Anisotropic three-photon Rabi model with a Stark term and a Kerr term: lowest level of a sector

A doublet (σz = ±1, σ₊ = σ₋† = |↑⟩⟨↓|) couples to an untruncated oscillator a. In units of a's quantum,
H = a†a + σz + 0.5σz a†a + 0.25a†²a² + 0.15(a³σ₊ + a†³σ₋) + 0.1(a†³σ₊ + a³σ₋).
Enclose the lowest energy E among the states that H connects to |0,↓⟩ (no quanta).

Bounds are rounded outwards (lower ones down, upper ones up). Gaps, misses and percentage errors come from the printed numbers.

a³σ₊ annihilates |0,↓⟩, and a†³σ₊ and a†³σ₋ alternately generate |0,↓⟩, |3,↑⟩, |6,↓⟩, |9,↑⟩, |12,↓⟩, …. In this chain d(n) = ⟨n|H|n⟩ and β(n) = ⟨n−1|H|n⟩², counting sites from 0.
|6j,↓⟩: d(2j) = 6j − 1 − 0.5(6j) + 0.25(6j)(6j−1) = 9j² + 1.5j − 1, β(2j) = 0.0225(6j)(6j−1)(6j−2).
|6j+3,↑⟩: d(2j+1) = (6j+3) + 1 + 0.5(6j+3) + 0.25(6j+3)(6j+2) = 9j² + 16.5j + 7, β(2j+1) = 0.01(6j+3)(6j+2)(6j+1).
Thus d = −1, 7, 9.5, 32.5, 38, 76, 84.5, 137.5, … and β = 0, 0.06, 2.7, 5.04, 29.7, 27.3, 110.16, 79.8, ….

For any weight q > 0, a link can lower the energy by at most qψ(n)² + (β/q)ψ(n−1)², by a completed square. So H ≥ diag R, with R(n) = d(n) − q(n) − β(n+1)/q(n+1) and q(0) = 0. The weights q(2j) = 0.25(6j)(6j−1) and q(2j+1) = 0.25(6j+3)(6j+2) give
R(2j) = 9j² + 1.5j − 1 − 0.25(6j)(6j−1) − 0.04(6j+1) = 2.76j − 1.04,
R(2j+1) = 9j² + 16.5j + 7 − 0.25(6j+3)(6j+2) − 0.09(6j+4) = 8.46j + 5.14.
So R = −1.04, 5.14, 1.72, 13.6, 4.48, … and E ≥ R(0) = −1.04.

Now keep sites 0 to 3 exact. Beyond site 3, R(n) ≥ R(4) = 4.48 ≥ x = −1.0079, so there the pivots of H − x, eliminated inwards by p(n) = d(n) − x − β(n+1)/p(n+1), are at least q(n). From q(4) = 33, rounding down:
p(3): 33.5079 − 29.7/33 → 32.6079
p(2): 10.5079 − 5.04/32.6079 → 10.3533
p(1): 8.0079 − 2.7/10.3533 → 7.7471
p(0): 0.0079 − 0.06/7.7471 → 0.0001
All are positive, so E ≥ −1.0079. The state ψ = (200, −6, 1) has Σψ² = 40037 and Σdψ² = −40000 + 252 + 9.5 = −39738.5, and the links subtract 2(1200√0.06 + 6√2.7) ≥ 607.5, so ⟨H⟩ ≤ (−39738.5 − 607.5)/40037 ≤ −1.0077.

The coupling lowers the level by S = d(0) − E ≈ 0.00774. Each row is a separate certificate, whose pivots keep more digits than the worked ones.
last site kept | lower (pivots) | upper (chain cut there) | gap/S | time
1 | −1.00785 | −1.00749 | 0.047 | 4 ms
2 | −1.0077482 | −1.0077411 | 9.2e-4 | 4 ms
3 | −1.00774498 | −1.00774487 | 1.4e-5 | 6 ms
4 | −1.0077449628 | −1.0077449615 | 1.7e-7 | 6 ms

The bound −1.04 misses by 417% of S, of which 19% is ⟨R⟩ − R(0) and 81% the dropped squares. Uncertified, ⟨a†a⟩ ≈ 0.00315 and ⟨σz⟩ ≈ −0.998.

Second-order perturbation theory about site 0 gives −1 − 0.06/8 ≈ −1.007500, which is too high by 3.2% of S. Fourth order adds (0.06/8²)(0.06/8 − 2.7/10.5) ≈ −0.000234, and the sum, −1.007734, is too high by 0.14% of S. Without the odd links (rotating-wave approximation) the lowest level is the unpaired |0,↓⟩, at −1, which is too high by 100% of S.

With the couplings scaled by λ, new round weights, and the miss and S taken from each row's upper bound:
λ | bound from the least R | E | its miss/S
0.25 | −1.002500 | [−1.000470, −1.000469] | 433%
0.5 | −1.01000 | [−1.00189, −1.00188] | 432%
1.5 | −1.0900 | [−1.0182, −1.0181] | 397%
2 | −1.1600 | [−1.0346, −1.0345] | 364%
3 | −1.360 | [−1.101, −1.100] | 260%